Ground state of 3 logarithmic charges on the interval (−1, 1) beside 3 fixed charges

3 classical unit charges move on the interval (−1, 1), with the pair energy −ln|x − x′|. Each also has the energy U(x) = −ln|x + 1| − 5 ln|x| − 2 ln|x − 1|, from a charge 1 fixed at −1, a charge 5 fixed at 0 and a charge 2 fixed at 1. Find the lowest energy E₀, and how many charges lie on each side of 0.

Bounds, including the cost of any other n, are rounded outwards (lower ones down, upper ones up). Gaps come from the printed bounds.

With the order fixed, and the number n of charges left of 0, every term is convex, so the energy lies above its tangent plane and a stationary point is that sector's minimum. Following Stieltjes, let y = Π(x − x_i). The force on x_i from the other mobile charges is y″/(2y′), and must equal U′ = −1/(x + 1) − 5/x − 2/(x − 1). So (x³ − x)y″ + (16x² + 2x − 10)y′ vanishes at all 3 zeros of y, and is a multiple of y. The leading power fixes the factor as 54x + λ, with λ still free.

Moving 54xy to the left leaves a tridiagonal eigenvalue problem for λ:
1 ↦ −54x
x ↦ −38x² + 2x − 10
x² ↦ −20x³ + 4x² − 22x
x³ ↦ 6x³ − 36x²
The leading minors of λ minus this matrix, by the three-term recursion, are
λ
λ² − 2λ − 540
λ³ − 6λ² − 1368λ + 2160
λ⁴ − 12λ³ − 2052λ² + 11808λ + 375840

The last has 4 real roots. Each gives a y with a different n, as isolating its zeros in interval arithmetic shows, so every sector is covered. Σx and E use the unrounded zeros.
λ | Σx | zeros | n | E, at least
−40.367 | −2.318 | −0.938, −0.797, −0.582 | 3 | 10.5243
−11.591 | −0.88 | −0.918, −0.723, 0.762 | 2 | 7.827700
17.166 | 0.558 | −0.876, 0.605, 0.828 | 1 | 9.8242
46.792 | 2.04 | 0.48, 0.695, 0.865 | 0 | 16.6224
Each sector attains its E, so 7.827700 ≤ E₀ ≤ 7.827701, with n = 2. Any other n costs at least 1.9 more. For n = 2, y ≈ x³ + 0.8796x² − 0.5865x − 0.5060.

Cluster bounds, for comparison. Averaging over all subsets of m charges, E is 6/(m(m − 1)) times the mean energy of a subset in the weaker field tU, with t = (m − 1)/2. The same equation gives a subset's minimum. The last column is the gap per pair, relative to the unit coupling.
m | t | best positions | minimum | factor | lower bound | gap
2 | 1/2 | −0.875, 0.761 | 2.08384 | 3 | 6.251 | 53%